The saturation field of the spin-1 XXZ bond-alternating chain with single-ion anisotropy and biquadratic exchange

Each cell n ∈ ℤ has spins aₙ and bₙ of length 1 (ħ = 1), and

H = H₀ − h Sᶻ_total, with H₀ = Σₙ [aˣₙbˣₙ + aʸₙbʸₙ + 3 aᶻₙbᶻₙ − 0.75 (bˣₙaˣₙ₊₁ + bʸₙaʸₙ₊₁) − 2.25 bᶻₙaᶻₙ₊₁ + (aᶻₙ)² + (bᶻₙ)² + 0.5 (aₙ·bₙ)²].

Bracket h_sat, the least h at which the polarized state is a ground state.

Bounds and percentage ranges are rounded outwards (lower ends down, upper ends up). Excesses come from the printed numbers.

The polarized state has ⟨H₀⟩ = 3 × 1 − 2.25 × 1 + 2 × 1 + 0.5 × 1 = 3.25 per cell. A magnon (one spin lowered by a step) of momentum k costs an eigenvalue of h + T, where the Hermitian matrix T has

T_aa = −1.75, T_bb = −1.75, T_ab = 1 − 0.75 e^(−ik).

With u = cos k, det(h + T) = h² − 3.5h + 1.5u + 1.5. This is (h − 2)(h − 1.5) at k = 0 and h(h − 3.5) at k = π. Over all k, the largest root in h occurs at k = π. Below it a magnon lowers the energy, so h_sat ≥ h₁ = 3.5, where det(h + T) = 1.5(u + 1).

N magnons that change H₀ by E prove h_sat ≥ −E/N. A site named twice is lowered twice. On Bloch sums of the magnon pairs a₁a₂, a₁b₂, b₁a₂ and b₁b₂ with momentum 0, H₀ changes by [[−3.5, 1, 1, 0], [1, −3.5, 0, 1], [1, 0, −5.75, 1], [0, 1, 1, −3.5]], with lowest level at most −6.5749, so h_sat ≥ 3.2874, not yet above h₁. Each row below limits the span from the first magnon to the last, in sites ordered a₁, b₁, a₂, …, which cramps the larger N.

N | greatest span | states | momentum | mean span | h_sat ≥ | above h₁?
2 | 48 | 98 | 0 | 3.9 | 3.5169 | yes
3 | 24 | 648 | π | 9.3 | 3.5160 | yes
4 | 12 | 860 | 0 | 7.8 | 3.4991 | no
5 | 8 | 756 | π | 7.3 | 3.3828 | no
6 | 6 | 432 | π | 5.1 | 2.9813 | no

The two magnons favour b₁a₂ (29%), a₁a₂ (8.6%) and b₁b₂ (8.6%), with the rest spread over other configurations. A matrix-product state of bond dimension 16 has ⟨H₀⟩ ≤ 1.71011 and ⟨Sᶻ⟩ ≥ 1.56298 per cell, which gives h_sat ≥ (3.25 − 1.71011)/(2 − 1.56298) ≥ 3.5236.

From above, H is the sum of the translates of

K = aˣ₁bˣ₁ + aʸ₁bʸ₁ + 3 aᶻ₁bᶻ₁ − (3/4) (bˣ₁aˣ₂ + bʸ₁aʸ₂) − (9/4) bᶻ₁aᶻ₂ + (1/2) [(aᶻ₁)² + (aᶻ₂)² + (a₁·b₁)²] + (bᶻ₁)² − h[(1/2) (aᶻ₁ + aᶻ₂) + bᶻ₁],

whose polarized state lies below all its states with 1, 2, 3 and 4 magnons beyond h ≈ 7.36301, 5.560, 2.707 and 1.885 respectively (no larger number needs more than the highest of these), so h_sat ≤ 7.364. Longer runs of sites, and added terms that cancel between translates, give these upper bounds:

best cluster tried of each length | equal shares | best terms added | excess over 3.5236 | time
a₁b₁a₂ | 7.364 | 3.619 | 2.7% | 0.04 s
a₁…b₂ | 4.303 | 3.580 | 1.6% | 0.07 s
a₁…a₃ | 5.886 | 3.552 | 0.81% | 0.2 s
a₁…b₃ | 4.312 | 3.551 | 0.78% | 1 s

So 3.5236 ≤ h_sat ≤ 3.551, which exceeds h₁ by 0.67 to 1.46%. The lower bound comes from the matrix-product state, and the upper from the row a₁…b₃, by separate certificates that are not printed.

With coupling g on (aₙ·bₙ)², and 2, 3 and 4 magnons kept within spans of only 32, 16 and 10 sites, which can understate or hide their binding:

g | h₁ | reached at | from 2 to 4 magnons | best upper bound on a₁…b₃
0.25 | 3.5 | k = π | 3.5232 (N = 2) | 3.5607
0.75 | 3.5 | k = π | 3.5124 (N = 2) | 3.5420
1 | 3.5 | k = π | 3.5091 (N = 2) | 3.5353
1.5 | 3.5 | k = π | 3.5049 (N = 2) | 3.5252
2 | 3.5 | k = π | 3.5023 (N = 2) | 3.5180